Diffusion coefficient of an exclusion process with neighbour-dependent hopping

Each site of an infinite chain is empty (0) or holds a particle (1). Strings of adjacent sites change at these rates:
0100 ⇌ 0010: 10 both ways
0101 ⇌ 0011: 4 both ways
1100 ⇌ 1010: 10 both ways
1101 ⇌ 1011: 1 both ways
In equilibrium the sites are independent, and 0, 1 have probabilities 1/3, 2/3. Particles are conserved, so there is no gap: if nothing else is conserved, hydrodynamics predicts that a wave of small wave number k relaxes at the rate Dk². Bound the Green–Kubo coefficient D.

Bounds are rounded outwards (lower ones down, upper ones up). Percentages come from the printed bounds, and the one after “at least” is rounded down.

The density is 2/3, and the particle number's variance per site is χ = 2/9. By the Varadhan–Spohn formula, Dχ is the infimum of ΣPc(d + δG)². The sum is over the forward moves, of probability P, rate c and particle displacement d, and δG is the change in any weighted count G of local patterns. G = 0 gives Dχ ≤ (2/81)(10) + (4/81)(4) + (4/81)(10) + (8/81) = 28/27, so D ≤ 14/3.

Upper bounds. Let N count a pattern, with * for any site. Scaling one count optimally removes b²/A, where b = ΣPc·d·δG and A = ΣPc·δG². For G = N(11), the flux Pc splits by (d, δG) as (1, −1): 40/81, (1, 0): 28/81, (1, 1): 16/81. The best distinct gains from a pattern of up to 4 sites that contains no 0, alone or less its mirror image:
G | b | A | D ≤
N(11) | −8/27 | 56/81 | 4.096
N(1*1) | 8/27 | 280/243 | 4.324
N(111) | −16/81 | 368/729 | 4.319
N(11*1) | 8/243 | 88/243 | 4.654
N(1111) | −32/243 | 2336/6561 | 4.448
N(1*11) − N(11*1) | −16/243 | 1568/2187 | 4.640

Lower bounds. Take other reversible rates a, of either sign, on the same moves, such that forward minus backward rates in a window equal h(window less its last site) − h(window less its first). Then ΣPa·δG = 0 for every G, and Cauchy–Schwarz gives Dχ ≥ (ΣPad)²/Σ(Pa²/c).
With each rule padded to 4 sites, take a = 11 for 0100→0010, 6 for 0101→0011, 6 for 1100→1010, 1 for 1101→1011. Then h = 11[*1*] − 5[*11] + 5[1*1] − 5[11*], where brackets test a pattern. So Dχ ≥ (26/27)²/(413/405), and D ≥ 4.092.

Optimizing over all patterns, or all such rates, within a window:
sites | independent choices of a | D ≥ | D ≤ | seconds
2 | – | – | 4.09524 | <0.01
3 | – | – | 4.09524 | <0.01
4 | 2 | 4.09395 | 4.09464 | <0.01
5 | – | – | 4.09461 | 0.01
6 | 4 | 4.09428 | 4.09460 | 0.04
7 | – | – | 4.09460 | 0.2
8 | 10 | 4.09457 | 4.09460 | 0.8
10 | 32 | 4.09459 | – | 2

So 4.09459 ≤ D ≤ 4.09460, a width of under 0.001% of the upper bound. The uncorrelated estimate G = 0 is too high by at least 13%. With the same rates at other densities (a on 8 sites, G on 7):
density | bound from G = 0 | D ≥ | D ≤
2/11 | 8.810 | 8.426 | 8.428
2/5 | 7.120 | 6.501 | 6.503
6/7 | 2.654 | 2.338 | 2.339
18/19 | 1.624 | 1.495 | 1.496